O(5) quantum rotors on the sodalite net

Each site of the infinite sodalite net (the corners and edges of space-filling truncated octahedra) has a unit vector n with 5 components, whose squared angular momentum L² has levels l(l + 3). A site has 4 neighbours.
H = ½ Σ L_i² − 4 Σ_⟨ij⟩ n_i·n_j.
Bound the ground-state energy per site, e.

Bounds are rounded outwards (lower ones down, upper ones up). Gaps come from the printed bounds.

Write the coupling as −8n·γn, where the matrix γ has 1/4 on bonds. Then −1 ≤ γ ≤ 1, and dropping L² gives e ≥ −8. Next give each bond the share |γ_ij| of its ends' kinetic energy. Its ground state is rotation invariant, and there it is |γ_ij| times the pendulum L² − 16 cos θ, with cos θ = n_i·n_j, which is tridiagonal on the zonal harmonics C_l, since cos θ C_l = ((l + 3)C_(l+1) + l C_(l−1))/(2l + 3). Its off-diagonal entries are negative, so putting any positive numbers in place of the C_l bounds it by the least ratio of a row's value to its C_l. Successive ratios C_l/C_(l−1) = 0.448, 0.314, 0.229, 0.174, 0.165, 1, 1, … give at least −7.176. The shares add up to ½ per site, so e ≥ −3.588.

Completing a square gives L_i² ≥ div F_i − F_i² for any tangent field F_i. For a matrix B = b(γ), let F_i be the part of (Bn)_i tangent to the sphere, and s = n_i·(Bn)_i. Then L_i² ≥ 4(B_ii − s) + s² − (Bn)_i², and s² − 4s ≥ −4. What is left of H is a quadratic form in unit vectors, which its extreme eigenvalue bounds, so
e ≥ 2 tr b − 2 − ½ max(b² + 16γ),
with the trace taken per site and the maximum over −1 ≤ γ ≤ 1. Closed walks give tr γ² = 4/4² = 1/4, tr γ⁴ = 32/4⁴ and tr γ⁶ = 312/4⁶, while tr γ = tr γ³ = tr γ⁵ = 0.
b = 3.49 − 2.29γ has tr b = 3.49 and b² + 16γ = 12.1801 + 0.0158γ + 5.2441γ² ≤ 17.44, so e ≥ −3.740.
b = 4 − 2.32γ − 1.07γ² has tr b = 3.7325 and b² + 16γ = 16 − 2.56γ − 3.1776γ² + 4.9648γ³ + 1.1449γ⁴ ≤ 16.373, so e ≥ −2.722.
b = 4.02 − 1.99γ − 0.98γ² − 0.64γ³ has tr b = 3.775 and b² + 16γ = 16.1604 + 0.0004γ − 3.9191γ² − 1.2452γ³ + 3.5076γ⁴ + 1.2544γ⁵ + 0.4096γ⁶ ≤ 16.169, so e ≥ −2.535.
The spherical model's b = √(16 − 16γ) has tr b ≥ 3.8420 by Gauss quadrature, so e ≥ −2.316, which is the spin-wave energy less 2.

From above, independent rotors with |ψ|² = exp(κ cos θ) have ⟨cos θ⟩ = m(κ) = I_(5/2)(κ)/I_(3/2)(κ) and energy ½κm − 8m². At κ = 6.1, m = 0.70426 and e ≤ −1.819. The bound from a Jastrow state, |ψ|² = exp(−0.31 × potential energy), is only −0.893. If |ψ|² is the distribution of the directions of correlated Gaussian vectors, the bound is only −1.612.

The table collects the lower bounds, by the degree of b. Gaps to −1.819 are relative to the best trial state's |e|, 1.819.
method | e ≥ | gap | seconds
single bonds | −3.588 | 97% | –
degree 1 | −3.740 | 106% | 0.005
degree 2 | −2.722 | 50% | 0.007
degree 3 | −2.535 | 39% | 0.007
degree 5 | −2.383 | 31% | 0.02
degree 8 | −2.332 | 28% | 0.05
square root | −2.316 | 27% | 0.09
So −2.316 ≤ e ≤ −1.819. Second-order perturbation theory gives −(2 × 16)/20 ≈ −1.600, above a trial state. Spin waves give −8 + 2 × 3.842 ≈ −0.32, above a trial state.

With the coupling scaled, and the better lower bound's gap relative to the size of the upper bound:
factor | e ≥ (bonds) | e ≥ (square root) | e ≤ | state | gap
1/8 | −0.0975 | −0.0314 | −0.0243 | Jastrow | 29%
1/4 | −0.367 | −0.128 | −0.090 | Jastrow | 42%
1/2 | −1.234 | −0.567 | −0.341 | Gaussian | 66%
2 | −9.25 | −7.14 | −6.47 | product | 10%
4 | −21.96 | −18.64 | −17.77 | product | 4.9%
16 | −106.68 | −99.27 | −97.75 | product | 1.6%